The best order of 5 unequal ions on a ring

5 classical particles move on a circle of radius 1: 1 of kind A (charge q = 1), 1 of kind B (charge q = 3), 2 of kind C (charge q = 4) and 1 of kind D (charge q = 9). A pair at chord distance r adds qq′/r. Find the order in the ground state, and enclose its energy E₀.

Bounds, including the cost of other orders, are rounded outwards (lower ones down, upper ones up), and the closest rival's energy down and its slack up. Percentages come from the printed bounds.

Clusters first. Each pair is best off diametrically opposite, which gives AB 1 × 1.5, AC 2 × 2, AD 1 × 4.5, BC 2 × 6, BD 1 × 13.5, CC 1 × 8, CD 2 × 18. So E₀ ≥ 79.5. The sum of a triple's three such pair energies has the minimum (certified as below) ABC 10.611 (×2), ABD 21.231 (×1), ACC 13.321 (×1), ACD 26.573 (×2), BCC 23.051 (×1), BCD 42.503 (×2), CCD 50.162 (×1). Each pair lies in 3 triples, and dividing the total by 3 gives E₀ ≥ 89.04. The 5 clusters of 4, divided by 3, give 96.80.

In a fixed cyclic order a pair's angle θ stays between 0 and 2π, and with r = 2 sin(θ/2) its energy has a second derivative of at least (1/8)qq′. Under shifts δ with Σqδ = 0, the pairs' Taylor terms ½ × (1/8)qq′(δ − δ′)² add up to (21/16)Σqδ², as Σq = 21. So trial angles with net torques G (per radian) bound their whole order by E ≥ E_trial − Σ (4/21)G²/q. Take ACCBD at 0, 52, 126, 194, 287 degrees. For each later particle, a row gives the distance, the pair energy and the torque on that particle, each calculated from the angles.
A₁ | 0.877, 4.5623, 4.677 | 1.782, 2.2447, 0.572 | 1.985, 1.5113, −0.093 | 1.19, 7.5653, −5.112
C₂ | 1.204, 13.2931, 8.82 | 1.891, 6.3457, 1.093 | 1.774, 20.2929, −5.282
C₃ | 1.118, 10.7297, 7.954 | 1.973, 18.2503, 1.527
B₄ | 1.451, 18.6111, 8.831
particle | G | slack
A₁ | −0.044 | 0.00037
C₂ | 0.046 | 0.00010
C₃ | −0.089 | 0.00038
B₄ | 0.123 | 0.00096
D₅ | −0.036 | 2.7×10⁻⁵
The rows' pair energies sum to 15.8836 + 39.9317 + 28.98 + 18.6111. The minimum for ACCBD is therefore in [103.4045, 103.4064].

trial for ACCBD | lower | upper | gap/E₀
equal spacing | 96.5 | 105.7 | 8.9%
equilibrium rounded to 5° | 103.19 | 103.45 | 0.25%
equilibrium rounded to 1° | 103.4045 | 103.4064 | 0.0018%
equilibrium rounded to 0.1° | 103.40592 | 103.40610 | 0.00017%
Measured from the final upper bound, the cluster bounds leave 23%, 14% and 6.4%.

The closest rival, ACBCD, taken at 0, 52, 119, 187, 287, has the torques −0.017, −0.046, 0.058, −0.172, 0.178, so it can't go below its energy less its slack, 103.4965 − 0.0025 = 103.494. Certifying all 6 orders (up to rotation and reflection) at their equilibria, in interval arithmetic, took 0.01 s.
rank | order | spacings, each to the nearest degree | E, at least
1 | ACCBD | 52, 74, 68, 93, 73 | 103.40606
2 | ACBCD | 52, 67, 68, 100, 73 | 103.4958
3 | ABCCD | 46, 67, 75, 101, 72 | 103.518
4 | ACBDC | 50, 68, 93, 100, 50 | 103.619
5 | ABDCC | 44, 92, 101, 74, 49 | 103.670
6 | ABCDC | 44, 67, 100, 100, 49 | 103.770
The first equilibrium's energy is at most 103.40607. So 103.40606 ≤ E₀ ≤ 103.40607, and the ground state is ACCBD. Any inequivalent order costs at least 0.089 more, about 0.086% of E₀.